The ground-state spin of spins 1 on a trivalent cage of 4 quadrilaterals and 4 pentagons

All 12 sites have spin s = 1. H = Σ J Sᵢ·Sⱼ over 18 bonds:
J = 1 on the path 1–2–…–12, 1–4, 1–7, 2–8, 3–12, 5–11, 6–10, 9–12
Without diagonalizing, which total spin from 0 to 12 has the least energy E(S)? M is the total Sᶻ.

Bounds are rounded outwards (lower ones down, upper ones up). Differences and the percentage come from the printed bounds.

Lieb–Mattis fails on the loop 1–4–5–6–7–1, with its 5 antiferromagnetic bonds. A best collinear state turns 2, 4, 6, 7, 9, 11 down and frustrates 3–12, 6–7, for an energy −18 + 2×2 = −14 and |M| = 0.

S(A) sums the spins on the sites A, and a ⊗ b → c gives the sizes of two spins and of their sum. In a coupled state Sᵢ acts as gᵢS(A) (projection theorem), with g = 1 at first. Joining A to B adds the energy K times the product S(A)·S(B), where K = Σ J gᵢgⱼ over the bonds between them:
  Align S(1,8) to 2: g = 1/2.
  Align S(2,4) to 2: g = 1/2.
  Align S(5,10) to 2: g = 1/2.
  Align S(9,11) to 2: g = 1/2.
  S(5,10) with S₆, 2 ⊗ 1 → 1: product (2 − 6 − 2)/2 = −3, K = 2×1×(1/2) = 1, energy −3; g scales by (6 − 3)/2 = 3/2 and −1/2.
  S(5,6,10) with S₁₂, 1 ⊗ 1 → 2: product (6 − 2 − 2)/2 = 1, K = 0, energy 0; g scales by 1/2 and 1/2.
  S(5,6,10,12) with S(9,11), 2 ⊗ 2 → 0: product (0 − 6 − 6)/2 = −6, K = 3×1×(3/8)×(1/2) + 2×1×(1/2)×(1/2) = 1.0625, energy −6.375.
  S(1,8) with S₇, 2 ⊗ 1 → 1: product (2 − 6 − 2)/2 = −3, K = 2×1×(1/2) = 1, energy −3; g scales by (6 − 3)/2 = 3/2 and −1/2.
  S(2,4) with S₃, 2 ⊗ 1 → 1: product (2 − 6 − 2)/2 = −3, K = 2×1×(1/2) = 1, energy −3; g scales by (6 − 3)/2 = 3/2 and −1/2.
  S(1,7,8) with S(2,3,4), 1 ⊗ 1 → 0: product (0 − 2 − 2)/2 = −2, K = 3×1×(3/4)×(3/4) = 1.6875, energy −3.375.
So min E ≤ −3×3 − 6.375 − 3.375 = −18.75, with S = 0. A matrix-product state certifies E(0) ≤ −20.329. Any sector with a lower bound above that is out.

Split H − 3M into solvable pieces, whose minima add up to a lower bound. M′ is a piece's own M:
  0.5 S₁·S₄ − 0.5M′ is least at 1 ⊗ 1 → 0: 0.5×(−2) − 0.5×0 = −1; likewise S₁·S₇, S₂·S₃, S₂·S₈, S₅·S₁₁, S₆·S₁₀, S₉·S₁₀ and S₁₁·S₁₂
  0.5 S₃·S₄ − 0.5M′ is least at 1 ⊗ 1 → 0: 0.5×(−2) − 0.5×0 = −1; likewise S₅·S₆, S₇·S₈ and S₉·S₁₂
  S₃·S₁₂ − M′ is least at 1 ⊗ 1 → 0: −2 − 1×0 = −2; likewise S₄·S₅, S₆·S₇ and S₈·S₉
  0.5 S(1,3)·S(2,4) − M′ is least at 2 ⊗ 2 → 1: 0.5×(−5) − 1×1 = −3.5; likewise S(1,8)·S(2,7), S(5,10)·S(6,11) and S(9,11)·S(10,12)
Bonds in several pieces get their full J: 2×0.5 = 1 on 1–2, 1–4, 3–4 (and bonds equivalent by symmetry). The pieces' fields total 2×1 + 2×0.5 = 3 on every site. The sum is −8×1 − 4×1 − 4×2 − 4×3.5 = −34, so at M = S, E(S) ≥ −34 + 3S. That reaches −20.329 at S ≈ 4.56, and excludes S ≥ 5.

A moment bound minimizes ⟨H⟩ requiring only ⟨O†O⟩ ≥ 0 for spin polynomials O of a given degree (at degree 3, scalars and vectors on connected sites), and that S² acts as S(S+1) in the moments used. Optimality adds two facts about a sector's lowest state: ⟨[H, Sᵢ·Sⱼ×Sₖ]⟩ = 0, and ⟨[O, [H, O]]⟩ ≥ 0 for O = Σ c Sᵢ·Sⱼ. Certified bounds on E(S) (costs are for S = 0), with a dash where one wasn't run:
S | multiplets | degree 1 (12 moments, <0.1 s) ≥ | degree 2 (321, 0.2 s) ≥ | + optimality (321, 0.3 s) ≥ | + degree 3 (1448, 2 s) ≥ | trial ≤
0 | 4213 | −30.408 | −20.983 | −20.895 | −20.529 | −20.329
1 | 11,298 | −29.949 | −20.532 | −20.437 | −20.144 | −19.786
2 | 15,026 | −29.031 | −19.605 | – | – | –
3 | 14,938 | −27.654 | −18.171 | – | – | –
4 | 12,078 | −25.817 | −16.200 | – | – | –
The spins not listed are already excluded.

Degree 1 removes none; degree 2 removes S = 2, 3 and 4; optimality removes none; degree 3 removes S = 1. E(0) is enclosed to 0.2 (0.98% of 20.329). So the ground state has S = 0, as the collinear state suggests. The lowest level of another spin lies between −20.144 + 20.329 = 0.185 and −19.786 + 20.529 = 0.743 higher. In H − hM, no higher spin crosses before h = 0.185.

Uncertified, symmetrized ⟨Sᵢ·Sⱼ⟩ at S = 0 in the last relaxation (trial state in brackets), for one bond of each symmetry class: −1.29 (−1.27) on 1–2, −1.24 (−1.26) on 1–4, −1.23 (−1.22) on 3–4, −0.79 (−0.72) on 3–12.